Casimir inequalities for a spin-½ Heisenberg strip with three sites, one triangle and one hexagon per cell

Each cell n ∈ ℤ has spins aₙ, bₙ and cₙ of length ½ (ħ = 1), and

H = Σₙ [3 aₙ·bₙ + 2 (aₙ·aₙ₊₁ + aₙ·bₙ₊₁ + bₙ·cₙ₊₁ + cₙ·aₙ₊₂)].

Bound the ground-state energy per cell, e, in exact rationals by adding angular momenta.

Bounds and percentage ranges are rounded outwards (lower ends down, upper ends up). The gap and percentages come from the printed bounds.

Averaged over n, let x = ⟨aₙ·bₙ⟩, y = ⟨aₙ·aₙ₊₁⟩, z = ⟨aₙ·bₙ₊₁⟩, u = ⟨bₙ·cₙ₊₁⟩ and v = ⟨cₙ·aₙ₊₂⟩, so that e = 3x + 2y + 2z + 2u + 2v. A block here is two groups of spins, with one coupling inside each and one between them. The pairs in a group of total length A add up to [A(A + 1) − Σs(s + 1)]/2, and groups of lengths A ≥ B have a scalar product in [−B(A + 1), AB]. A block's lowest level is a linear inequality on the means, and a linear program combines these.

Single bonds give x ≥ −3/4, y ≥ −3/4, z ≥ −3/4, u ≥ −3/4 and v ≥ −3/4, so e ≥ −9/4 − 3/2 − 3/2 − 3/2 − 3/2 = −33/4 = −8.25.

Blocks of three spins:
- (a₁ + a₂ + b₂)² ≥ 3/4 (spin ½ or more) puts its three pairs' sum at or above (3/4 − 3×3/4)/2, so x + y + z ≥ −3/4 (the last optimum had −9/4).
- b₁·(a₁ + c₂) ≥ −½×(1 + 1), so x + u ≥ −1 (was −3/2).
- a₃·(c₁ + b₃) ≥ −½×(1 + 1), so x + v ≥ −1 (was −3/2).
- c₂·(b₁ + a₄) ≥ −½×(1 + 1), so u + v ≥ −1 (was −3/2).
Then e = 2(x + y + z) + (1/2)(x + u) + (1/2)(x + v) + (3/2)(u + v) ≥ −3/2 − 1/2 − 1/2 − 3/2 = −4. An optimal point is x = −1/2, y = −1/2, z = 1/4, u = −1/2, v = −1/2. Such blocks of four, five or six gain nothing in x, y, z, u and v alone.

All two-group blocks of up to six among nine consecutive spins (ordered a₁, b₁, c₁, a₂, …), with 24 unknowns, give e ≥ −3.8097 from 22 inequalities, a separate certificate that is not printed.

From above, take products of blocks in which two groups at full length are coupled to their least total spin. The projection theorem gives the moments, and a bond between blocks has their product. Periods of 1, 2 and 3 cells were searched.
- Single spins, repeated every two cells: point a₁, b₂, c₂ up and b₁, c₁, a₂ down. Then x = −1/4, y = −1/4, z = 1/4, u = −1/4 and v = −1/4, so e ≤ −7/4 = −1.75.
- Pairs, repeated every two cells: couple b₁ with c₂ to a singlet, so that ⟨b₁·c₂⟩ = −3/4; likewise c₁ with a₃; likewise a₂ with b₂. Then x = (0 − 3/4)/2 = −3/8, y = 0, z = 0, u = (−3/4 + 0)/2 = −3/8 and v = (−3/4 + 0)/2 = −3/8, so e ≤ −21/8 = −2.625.
- Up to five spins, repeated every two cells: couple a₁ with b₁ to a singlet, so that ⟨a₁·b₁⟩ = −3/4; couple c₂ + b₄ (spin 1) with a₄ + c₅ (spin 1) to a singlet, so that, for example, ⟨c₂·a₄⟩ = −1/2. Then x = (−3/4 − 1/2)/2 = −5/8, y = 0, z = 0, u = (0 − 1/2)/2 = −1/4 and v = (0 − 1/2)/2 = −1/4, so e ≤ −23/8 = −2.875.

Numerically, locally translation-invariant density matrices on 11 spins certify e ≥ −3.457 (1 s for the best cluster tried), and a matrix-product state of bond dimension 32 certifies e ≤ −3.212 (1 s). The gap between the rational bounds −3.8097 (from all two-group blocks) and −23/8 is 0.935, about 29% of |e| ≈ 3.212. By the numerical bounds, the rational lower bound's own error is 37 to 64% of that gap.

The matrix-product state has x = −0.4755, y = −0.1228, z = 0.0215, u = −0.4368 and v = −0.3547 (uncertified). Its excess over −4, which includes its own error, is the sum of each inequality's slack times its multiplier:

inequality | slack | multiplier | product
x + y + z ≥ −3/4 | 0.1732 | 2 | 0.3464
x + u ≥ −1 | 0.0877 | 1/2 | 0.0439
x + v ≥ −1 | 0.1698 | 1/2 | 0.0849
u + v ≥ −1 | 0.2085 | 3/2 | 0.3128

These products, from the rounded means, add up to 0.7880.

With coupling J on the y, z, u and v bonds, e = 3x + Jy + Jz + Ju + Jv. Keep to coupled pairs. Other blocks then matter too:
- b₂·(a₁ + c₃) ≥ −½×(1 + 1), so z + u ≥ −1.
- a₃·(c₁ + a₂ + a₄ + b₄) ≥ −½×(2 + 1), so 2y + z + v ≥ −3/2.

J | optimal x, y, z, u, v | e ≥
0 to 1 | −3/4, 1/4, −1/4, −1/4, −1/4 | −9/4 − (1/2)J
1 to 3 | −1/2, 0, −1/4, −1/2, −1/2 | −3/2 − (5/4)J
3 to 12 | 0, −1/2, −1/4, −3/4, −1/4 | −(7/4)J